One biased qubit and two modes with rotating-wave and transverse coupling

With Pauli matrices X, Y, Z and untruncated oscillators a and b, in units of a's quantum,
H = 0.1X + Z + a†a + 1.5b†b + [(0.6X − 0.6iY)a† + h.c.] + X(b + b†).
Bound the ground energy E from below, by sums of squares and by constraints on the ground state's moments.

Bounds are rounded outwards (lower ones down, upper ones up). Gaps and percentages come from the printed numbers, unless stated otherwise.

H is real. A Ritz state with up to 10 quanta gives E ≤ −1.44601923, which is S ≈ 0.441 below the uncoupled level at −1.005. Dropping the squares A†A with A = 0.6X − 0.6iY + a and 1.5A†A with A = (2/3)X + b leaves −104/75 + 0.1X + 0.28Z, so E ≥ −1.6840, a gap of 0.54 S.

Any other squares A†A may be dropped too, if what remains acts on the qubit alone. Letting A combine a, a†, b, b† and qubit operators of the same symmetry gives −1.5231, closing 68% of that gap. Further terms in A, the best pair first, with the runners-up in brackets:
Zb and Zb†: −1.4634, 93% closed (in their place, the pair with Za would reach about −1.4698 and that with iYa −1.4817).
iYb and iYb†: −1.4594, 94% closed (in their place, the pair with iYa would reach about −1.4604 and that with Xa −1.4604).
Xb and Xb†: −1.4558, 96% closed (in their place, the pair with Za would reach about −1.4561 and that with Xa −1.4574).
Xa and Xa†: −1.4528, 97% closed (in their place, the pair with Za would reach about −1.4551 and that with iYa −1.4558).

Pruned and rounded, such a certificate is H = R + Σ Qᵢⱼvᵢ†vⱼ, with Q positive semidefinite and given by its lower triangle:
v = (1, X, iY, a, a†, Zb, Zb†),
Q = [0.032; 0.05, 0.512; −0.031, −0.5, 0.854; −0.005, 0.617, −0.495, 0.977; 0.005, −0.017, 0.105, 0, 0.023; 0.025, −0.16, 0.868, 0.001, 0.178, 1.444; −0.025, −0.16, 0.132, −0.178, −0.001, 0, 0.056].
Expanding reproduces H's terms with oscillators, here up to adjoints:
Xa: 0.617 − 0.017 = 0.6
iYa: 0.495 + 0.105 = 0.6
Xb: 0.868 + 0.132 = 1
a†a: 0.977 + 0.023 = 1
b†b: 1.444 + 0.056 = 1.5
a: −0.005 + 0.005 = 0
iYb: 0.16 − 0.16 = 0
Zb: 0.025 − 0.025 = 0
Zab: −0.178 + 0.178 = 0
Zb†a: 0.001 − 0.001 = 0
What remains is R = −1.477, so E ≥ −1.477. This short version closes 87% of the first gap.

Allowing every A that is linear in the oscillators is the same as minimizing ⟨H⟩ over moments of degree 2 with all ⟨A†A⟩ ≥ 0, and gives −1.4528. An eigenstate also has ⟨[H, O]⟩ = 0, which that optimum violates. Of the most violated cases, these four gain most, with shares from unrounded bounds:
[H, Xb] = −1 − 1.5Xb + 2iYb + 1.2(Zab − Za†b) has the mean 0.019. Imposed alone, it closes 2.1% of what is left.
[H, Xa] = −0.6 − 0.6Z − Xa + 2iYa + 1.2(Za² − Za†a) has the mean 0.020. Imposed alone, it closes 2.1% of what is left.
[H, Zb] = −iY − 0.2iYb − 1.5Zb − 1.2(Xab − Xa†b) − 1.2i(Yab + Ya†b) − 2i(Yb² + Yb†b) has the mean 0.021. Imposed alone, it closes 1.3% of what is left.
[H, iYa] = −0.6 − 0.6Z + 2Xa − iYa − 0.2Za − 1.2(Za² + Za†a) − 2(Zab + Zb†a) has the mean 0.021. Imposed alone, it closes under 1% of what is left.
A ground state has ⟨O†[H, O]⟩ ≥ 0 as well, since O cannot lower its energy. The cases that limit the fourth moments are
O = a²: ⟨1.2Xa†²a − 1.2iYa†²a + 2a†²a²⟩ ≤ 0.
O = ab: ⟨Xa†b†a + 0.6Xa†b†b − 0.6iYa†b†b + 2.5a†b†ab⟩ ≤ 0.
O = b²: ⟨2Xb†²b + 3b†²b²⟩ ≤ 0.

In the table O runs over the products whose commutator fits the degree, and ⟨Oᵢ†[H, Oⱼ]⟩ is a positive matrix.
constraints | moments | lower bound | gap/S | time
degree 2: squares | 32 | −1.4528 | 0.015 | 10 ms
and [H, O] | 32 | −1.4484 | 0.0054 | 20 ms
and O†[H, O] | 32 | −1.4484 | 0.0054 | 20 ms
degree 4: squares alone | 145 | −1.4528 | 0.015 | 70 ms
and O†[H, O] for O = a², ab, b² | 145 | −1.44624 | 5.0e-4 | 50 ms
and [H, O] | 145 | −1.446119 | 2.3e-4 | 70 ms
and O†[H, O] | 145 | −1.44601947 | 5.4e-7 | 0.1 s
Squares of degree 4 alone gain nothing, as their quartic terms cannot cancel. The solver's residuals are bounded with the ground state's ‖aᵏψ‖ ≤ 1.2ᵏ and ‖bᵏψ‖ ≤ (2/3)ᵏ, which follow from taking those powers for O. Maximizing ⟨H⟩ under the last row's constraints gives E ≤ −1.44591 with no trial state.

With ⟨H⟩ held below the Ritz bound, the sixth row encloses these moments of the equal mixture of ground states:
moment | first row's optimum (uncertified) | proved
⟨X⟩ | −0.658 | [−0.681, −0.674]
⟨Z⟩ | −0.587 | [−0.595, −0.592]
⟨Xa⟩ | −0.306 | [−0.303, −0.301]
⟨iYa⟩ | −0.046 | [−0.039, −0.036]
⟨Xb⟩ | −0.510 | [−0.4990, −0.4985]
⟨a²⟩ | 0.156 | [0.1586, 0.1592]
⟨a†a⟩ | 0.187 | [0.180, 0.183]
⟨b†b⟩ | 0.304 | [0.2919, 0.2925]